A copper complex with 13 nuclei, in a field

An electron spin 1/2 has H = 100 Sᶻ + Σ A S·I (model values, MHz) with 1 × ⁶³Cu (I = 3/2, A = 30), 1 × ³⁵Cl (I = 3/2, A = 12), 8 × ¹H (I = 1/2, A = 3), 1 × ³¹P (I = 1/2, A = −5) and 2 × ³⁵Cl (I = 3/2, A = −6). Bound the lowest energy E at M = Sᶻ + Σ Iᶻ = −8, 0 and 8.

Bounds are rounded outwards (lower ones down, upper ones up), and the pieces' minima and the coefficients in Hψ/ψ are rounded down. Gains and percentages come from the printed bounds.

A star of bonds has no sign problem, so by Perron–Frobenius each group's total spin K is maximal in the lowest state, K = (3/2, 3/2, 4, 1/2, 3). Give each a piece A S·K + βSᶻ − μm, with m = Sᶻ + Kᶻ. These sum to H − μM if Σβ = 100 + 4μ, and then E ≥ μM + the sum of their minima. Their lower Breit–Rabi levels are −A/4 − μm − ½√(A²(K+½)² + 2Aβm + β²), or AK/2 ± β/2 − μm in the stretched states m = ±(K+½). With μ = 0, β = (68, 27, 5, 0, 0) gives E ≥ −62.962 − 25.097 − 9.586 − 1.250 − 9.000 = −107.895 at every M.

Barta's bound is E ≥ min Hψ/ψ for any ψ > 0, with the off-diagonal elements made negative. View a group as 2K qubits with n up, and take ψ = Π zⁿ. To the diagonal energy, flip-flops add −Σ|A|z(2K − n)/2 with the electron up, and −Σ|A|n/(2z) with it down.

M = −8. The basis state Sᶻ = −1/2, Kᶻ = (3/2, −3/2, −4, −1/2, −3) gives E ≤ −(100 + 30×3/2 − 12×3/2 − 3×4 + 5×1/2 + 6×3)/2 = −67.75. With μ = −9.5 the minima are:
  A = 30, β = 59.33, at m = 0: −7.5 − ½√(60² + 59.33²) ≥ −49.691
  A = 12, β = 32.58, at m = −1: −3 − 9.5 − ½√(24² − 781.92 + 32.58²) ≥ −27.125
  A = 3, β = 4.75, at m = −9/2 (stretched): 6 − 2.375 − 42.75 ≥ −39.125
  A = −5, β = −11.48, at m = 0: 1.25 − ½√(5² + 11.48²) ≥ −5.011
  A = −6, β = −23.18, at m = −7/2 (stretched): −9 + 11.59 − 33.25 ≥ −30.660
So E ≥ −49.691 − 27.125 − 39.125 − 5.011 − 30.660 + 76 = −75.612. With z = (2.14, 0.375, 0.0731, 0.102, 0.12), Hψ/ψ is at least:
  electron up, Σn = 2: −83.593 + 47.1n₁ + 8.25n₂ + 1.609n₃ − 2.245n₄ − 2.64n₅, least at (0, 0, 0, 0, 2): −88.873
  electron down, Σn = 3: −22.75 − 22.01n₁ − 22n₂ − 22.02n₃ − 22.01n₄ − 22n₅, least at (0, 0, 3, 0, 0): −88.81
So E ≥ −88.873 by Barta. Diagonalizing 44 states certifies [−74.1621, −74.1620], with ⟨Kᶻ⟩ ≈ (1.28, −1.37, −3.99, −0.50, −2.98).

M = 0. The basis state Sᶻ = −1/2, Kᶻ = (3/2, 3/2, 1, −1/2, −3) gives E ≤ −(100 + 30×3/2 + 12×3/2 + 3×1 + 5×1/2 + 6×3)/2 = −93.25. With μ = −1.3 the minima are:
  A = 30, β = 57.4, at m = 1: −7.5 + 1.3 − ½√(60² + 3444 + 57.4²) ≥ −57.040
  A = 12, β = 22.9, at m = 1: −3 + 1.3 − ½√(24² + 549.6 + 22.9²) ≥ −22.011
  A = 3, β = 23.3, at m = −1/2: −0.75 − 0.65 − ½√(13.5² − 69.9 + 23.3²) ≥ −14.199
  A = −5, β = −2.1, at m = −1 (stretched): −1.25 + 1.05 − 1.3 ≥ −1.500
  A = −6, β = −6.7, at m = −7/2 (stretched): −9 + 3.35 − 4.55 ≥ −10.200
So E ≥ −57.040 − 22.011 − 14.199 − 1.500 − 10.200 = −104.95. With z = (1.9, 1.9, 1.9, 1, 1), Hψ/ψ is at least:
  electron up, Σn = 10: −140.25 + 43.5n₁ + 17.4n₂ + 4.35n₃, least at (0, 0, 3, 1, 6): −127.2
  electron down, Σn = 11: −22.75 − 22.895n₁ − 9.158n₂ − 2.29n₃, least at (3, 3, 5, 0, 0): −130.359
So E ≥ −130.359 by Barta. Diagonalizing 410 states certifies [−98.199, −98.198], with ⟨Kᶻ⟩ ≈ (1.46, 1.47, 1.01, −0.50, −2.98).

M = 8. The basis state Sᶻ = −1/2, Kᶻ = (3/2, 3/2, 4, 1/2, 1) gives E ≤ −(100 + 30×3/2 + 12×3/2 + 3×4 − 5×1/2 − 6×1)/2 = −83.25. With μ = 3 the minima are:
  A = 30, β = 48, at m = 1: −7.5 − 3 − ½√(60² + 2880 + 48²) ≥ −57.362
  A = 12, β = 19, at m = 1: −3 − 3 − ½√(24² + 456 + 19²) ≥ −24.662
  A = 3, β = 2, at m = 7/2: −0.75 − 10.5 − ½√(13.5² + 42 + 2²) ≥ −18.804
  A = −5, β = 7, at m = 0: 1.25 − ½√(5² + 7²) ≥ −3.052
  A = −6, β = 36, at m = 1/2: 1.5 − 1.5 − ½√(21² − 216 + 36²) ≥ −19.500
So E ≥ −57.362 − 24.662 − 18.804 − 3.052 − 19.500 + 24 = −99.38. With z = (2.97, 8.93, 38.7, 24.8, 20.9), Hψ/ψ is at least:
  electron up, Σn = 18: −1174.24 + 59.55n₁ + 59.58n₂ + 59.55n₃ + 59.5n₄ + 59.7n₅, least at (3, 3, 8, 1, 3): −101.85
  electron down, Σn = 19: −22.75 − 20.051n₁ − 6.672n₂ − 1.539n₃ + 2.399n₄ + 2.856n₅, least at (3, 3, 8, 1, 4): −101.408
So E ≥ −101.85 by Barta. Diagonalizing 44 states certifies [−89.2447, −89.2446], with ⟨Kᶻ⟩ ≈ (1.46, 1.49, 3.99, 0.43, 1.09).

Each bound's distance from the upper end of E's enclosure, relative to that end's gain below the basis state. The last two bounds optimize a log ψ that is quadratic in the n's:
M | gain | pieces | Barta | quadratic, lower | quadratic, upper
−8 | 6.412 | 23% | 229% | −74.183 (0.33%) | −74.1586 (0.053%)
0 | 4.948 | 136% | 650% | −99.44 (25%) | −98.188 (0.20%)
8 | 5.9946 | 169% | 210% | −89.83 (9.8%) | −89.2406 (0.067%)